Metropolis dynamics of the ferromagnetic Ising chain

Each site of an infinite chain has a spin + or −. A configuration's weight has a factor 9 for each pair of equal neighbours. Each site flips at the rate min(1, new weight/old weight). Bound the generator's gap Δ in equilibrium.

All bounds are rounded outwards (lower ones down, upper ones up), and the certificate's g − Σa is rounded down. The percentage width comes from the printed bounds, as does the factor after “at least”, which is rounded down.

Minus the generator is H = Σhᵢ, where hᵢ flips site i (the dot), and is a projector times the sum g of its two rates:
context | + → − | − → + | g
+·+ | 1/81 | 1 | 82/81
+·− −·+ | 1 | 1 | 2
−·− | 1 | 1/81 | 82/81

Path coupling gives Δ ≥ κ if a one-site difference between two copies always heals faster, by κ, than it spreads. It spreads to a neighbour at the difference of that neighbour's two flip rates. The worst contexts, one for each net rate:
context | healing rate | spreading rates at offsets −1,1 | net
+−·+− | 2 | 0, 0 | 2
++·−+ | 2 | 80/81, 0 | 82/81
++·+− | 82/81 | 80/81, 0 | 2/81
++·++ | 82/81 | 80/81, 80/81 | −26/27
So it fails.

On 2 free sites (in parentheses) between fixed ones, the nonzero blocks of H are
+(++,+−,−+,−−)+ (and 1 more with this spectrum): [[2,−1,−1,0], [−81,162,0,−81], [−81,0,162,−81], [0,−81,−81,162]]/81, characteristic polynomial x(x − 2)(81x² − 326x + 168), eigenvalues 0, 0.607, 2, 3.42
+(++,+−,−+,−−)− (and 1 more with this spectrum): [[82,−81,−1,0], [−81,162,0,−81], [−81,0,162,−81], [0,−81,−1,82]]/81, eigenvalues 0, 82/81, 2, 244/81

On 3 free sites, the nonzero blocks of H are
+(+++,++−,+−+,+−−,−++,−+−,−−+,−−−)+ (and 1 more with this spectrum): [[3,−1,−1,0,−1,0,0,0], [−81,163,0,−81,0,−1,0,0], [−81,0,243,−81,0,0,−81,0], [0,−81,−81,243,0,0,0,−81], [−81,0,0,0,163,−1,−81,0], [0,−81,0,0,−81,243,0,−81], [0,0,−81,0,−81,0,243,−81], [0,0,0,−81,0,−1,−81,163]]/81, eigenvalues 0, 0.408, 1.39, 2.02, 2.60, …
+(+++,++−,+−+,+−−,−++,−+−,−−+,−−−)− (and 1 more with this spectrum): [[83,−81,−1,0,−1,0,0,0], [−81,163,0,−81,0,−1,0,0], [−81,0,243,−81,0,0,−81,0], [0,−81,−1,163,0,0,0,−81], [−81,0,0,0,243,−81,−81,0], [0,−81,0,0,−81,243,0,−81], [0,0,−81,0,−81,0,243,−81], [0,0,0,−81,0,−1,−1,83]]/81, eigenvalues 0, 0.605, 1.39, 164/81, 2.37, …

A short certificate, checked exactly, is M = {h₁,h₂} + ΣᵢΣ_P aᵢ(P) g(P) Pᵢ ≥ 0, where h = Σg(P) P, with one projector P for each context:
context | g | a₁, a₂ | g − Σa
+·+, −·− | 82/81 | 0.5, 0.483 | 0.0293
+·−, −·+ | 2 | 0.985, 0.986 | 0.029
The anticommutators have total weight 1 at distance 1, as in H², and farther terms commute and have products ≥ 0. So the translates of M add up to at most H² − 0.029H, and Δ ≥ 0.029.

The transfer matrix on +, − is [[9,1], [1,9]]. From (x − 8)(x − 10) = 0 its top eigenvalue is 10, with eigenvector (1, 1). So P(++) = 9/20, P(+−) = 1/20, P(−+) = 1/20, P(−−) = 9/20.

Upper bounds. A test function Σₓe^(ikx)uₓ gives Δ ≤ f/S, its Dirichlet form over its variance, per site. Below, [w] is 1 where the string w occurs and 0 elsewhere. For u = spin at k = 0, f sums probability × rate × |change|² over one direction of each move that contributes: +(−→+) 1/20 × 1 × 4; −(−→+)+ 9/200 × 1 × 4; −(−→+)− 81/200 × 1/81 × 4. S is the Fourier sum of the covariances at all distances, and both come from unrounded values. The best few distinct bounds from each length of string, with k the best multiple of π/2 or π/3 for each u:
u | mean | covariance at distance 0, 1, … | k | S | f | Δ ≤
spin | 0 | 1, 4/5, 16/25 | 0 | 9 | 2/5 | 2/45
[++] | 9/20 | 99/400, 81/400, 81/500 | 0 | 909/400 | 11/100 | 44/909
[+−] | 1/20 | 19/400, −1/400, −1/500 | 0 | 9/400 | 1/100 | 4/9
[+++] | 81/200 | 0.241, 0.200, 0.164 | 0 | 2.28 | 0.121 | 0.0531
[++−] | 9/200 | 0.0430, −81/40000, −81/40000 | 0 | 747/40000 | 131/10000 | 524/747
[++++] | 729/2000 | 0.232, 0.195, 0.162, 0.133 | 0 | 2.275 | 0.1354 | 0.0596
Optimizing u on 2, 3, 4, 7, 9 sites (2, 4, 8, 64, 256 parameters, 0.5 s) gives Δ ≤ 2/45, 0.0435, 0.0431, 0.0428, 0.0428 at k = 0.

Lower bounds. Let εₘ be the least nonzero level of m consecutive terms with the worst fixed boundary. Terms more than 1 apart commute, so their products are ≥ 0, and ‖h‖ ≤ 2. Squaring the block and adding its translates, as Knabe did, then gives Δ ≥ (mεₘ − 2)/(m − 1), which no length below makes positive. Gosset and Mozgunov's weights j(m + 1 − j) on the terms give (75/77)(ε₈ − 2/15) at m = 8. More flexibly, a semidefinite program makes Σᵢⱼhᵢhⱼ/(m − |i − j|) − γΣhᵢ/m + Y⊗1 − 1⊗Y ≥ 0 on the block, where Y acts on the excited states of m − 1 terms, within each class of strings that they connect. Over all translates Y cancels and only distant products are missing, so H² ≥ γH and Δ ≥ γ.
m | largest matrix | εₘ ≥ | that boundary | Gosset–Mozgunov | unknowns in Y | γ | seconds
2 | 4 | 0.6068 | +…+ | none | 4 | 0.0295 | 0.02
3 | 8 | 0.4082 | +…+ | none | 24 | 0.0347 | 0.03
4 | 16 | 0.2977 | +…+ | none | 112 | 0.0375 | 0.03
5 | 32 | 0.2303 | +…+ | none | 480 | 0.0391 | 0.1
6 | 64 | 0.1863 | +…+ | none | 1984 | 0.0401 | 2
7 | 128 | 0.1560 | +…+ | none | 8064 | 0.0408 | 80
8 | 256 | 0.1344 | +…+ | 0.00103 | – | not run | 0.1

What mattered at m = 6. Each version of that inequality is limited by a worst block state (uncertified), whose products at distance 0, 1, … add up to about the best γ, in units of its energy. With Y = 0 it has 5, 18, 27, 27, 18, 5% of its energy on successive terms (averaged over degenerate states), whereas Y forces equal shares.
version | % of its energy in the leading contexts | products by distance | γ
Y = 0 | +·−: 46, −·+: 46, +·+: 4, −·−: 4 | 1.924, −2.038, 0.004, 0.001, 0.0002, ≈0 | none
no products beyond distance 1 | +·−: 27, −·+: 27, +·+: 23, −·−: 23 | 1.5546, −1.5210 | 0.0335
full | +·−: 32, −·+: 32, +·+: 18, −·−: 18 | 1.6417, −1.6066, 0.0029, 0.0011, 0.0006, 0.0005 | 0.0401

So 0.0408 ≤ Δ ≤ 0.0428, a width of 4.7% of the upper bound. The level ε₈ exceeds Δ by a factor of at least 3.1.